Ground state of 8 particles with the logarithmic repulsion −ln r on a cone

8 identical classical particles lie on the cone z = 4ρ, ρ ≤ 1 (ρ is the distance from the z axis). Each of the 28 pairs adds v = −ln r, with r the straight-line distance. Enclose the lowest energy E₀ over all configurations.

Bounds, including the cost of any other n, are rounded outwards (lower ones down, upper ones up). Gaps come from the printed bounds.

The tangent in r² at r = 3.21 gives v ≥ −0.66628 − 0.048525r² (rounded outwards). All points lie in a ball of squared radius 289/64, so Σ_pairs r² ≤ 289, and E₀ ≥ −32.7. A regular 8-gon at ρ = 1 has the distances 0.765, 1.414, 1.848, 2. Unrounded, they give v = 0.267, −0.347, −0.614, −0.693, so E₀ ≤ −8.3.

The best of 600 numerical descents (point group Cs), with its particles grouped by place on the meridian, and with distances and energies from the unrounded positions:
particles | ρ | z | azimuths φ (°) | nearest r | Σv within
1 | 0 | 0 | – | 0.507 | 0
1 | 0.123 | 0.492 | 143 | 0.507 | 0
1 | 0.363 | 1.452 | 323 | 1.075 | 0
5 | 1 | 4 | 0 72 143 214 287 | 1.16 to 1.18 | −4.02267
Pairs between rows add 0.67866 (1 with 2), −0.40295 (1 with 3), −7.08303 (1 with 4), −0.07274 (2 with 3), −6.47254 (2 with 4), −5.07561 (3 with 4). The total, verified and rounded up, gives E₀ ≤ −22.4508.

Let K(x, x′) = Σ_m K_m(s, s′) cos m(φ − φ′), s being the place on the meridian. If each K_m is a positive semidefinite form in a few functions of s, then Σ_ij K, with i = j included, is a sum of squares. Subtracting it and sharing the one-body terms among the pairs gives E₀ ≥ 28 min [v − 2K(x, x′) + W(x) + W(x′)] with W = −K(x, x)/7. With functions adapted to the trial configuration above, a semidefinite program picks K at sampled positions, and the minimum is then bounded rigorously on small cells that cover all positions. Its dual, the relaxed optimum, is a pair distribution that no configuration need have. The table gives its (uncertified) particle count and mean z in zones cut midway between the rows above. Gaps are relative to 8a|v′(a)| = 8.00, with a = 1.16 the median nearest distance.
functions for m = 0, 1, … | relaxed optimum | lower bound | gap | seconds
4 1 | 2.41 at ≈0, 0.01 at 0.58, 0.68 at 1.4, 4.9 at 3.78 | −25.09 | 33% | 5.5
5 2 1 | 1.78 at ≈0, 0.39 at 0.74, 1.14 at 1.58, 4.69 at 3.95 | −23.134 | 8.5% | 7.6
8 5 2 1 | 1.38 at ≈0, 0.99 at 0.76, 0.94 at 1.77, 4.69 at 3.98 | −22.606 | 1.9% | 8.5
10 7 5 3 2 1 | 1.21 at ≈0, 1 at 0.62, 1 at 1.62, 4.79 at 4 | −22.5208 | 0.88% | 9.1
13 11 9 6 5 3 2 1 | 1.21 at ≈0, 1 at 0.62, 1 at 1.62, 4.79 at 4 | −22.5189 | 0.85% | 8.4

A harmonic costs nothing on a thin ring where its own sum vanishes. On the trial's largest row, the unrounded angles give Σ_ij cos m(φ − φ′) = 0.002, 2×10⁻⁵, 0.0001, 0.04, 24.88, 0.08, 8×10⁻⁵ for m = 1 to 7. Of the best kernel's gap of 0.0681 (with shares from unrounded values), 59% is the trial's Σ_ij K, led by m = 0 (59%). Passing from sampled positions to whole cells loses 7%, and the rest is pairs above the minimum.

The number n of particles with z < 2.75 is 3 in the trial and 3.21 in the best kernel's relaxed optimum. Once n is fixed, pairs with two, one or no particles there can have separate minima. For n = 3 a new kernel gives 3 × (−1.0245325) + 15 × (−0.7754866) + 10 × (−0.7746375) ≥ −22.4523. One more kernel is made for n = 0 to 2 together and one for n = 4 to 8 together (25 s in all), and each n takes the best bound from any kernel, the earlier ones included:
n | E, at least
0 | −19.5401
1 | −19.9945
2 | −21.5323
3 | −22.4523
4 | −22.1042
5 | −21.3456
6 to 8 | −20.8017
Every ground state thus has n = 3, and any other n costs at least 0.34 more. In all, −22.4523 ≤ E₀ ≤ −22.4508, a gap of 0.019% against the tangent's 128%.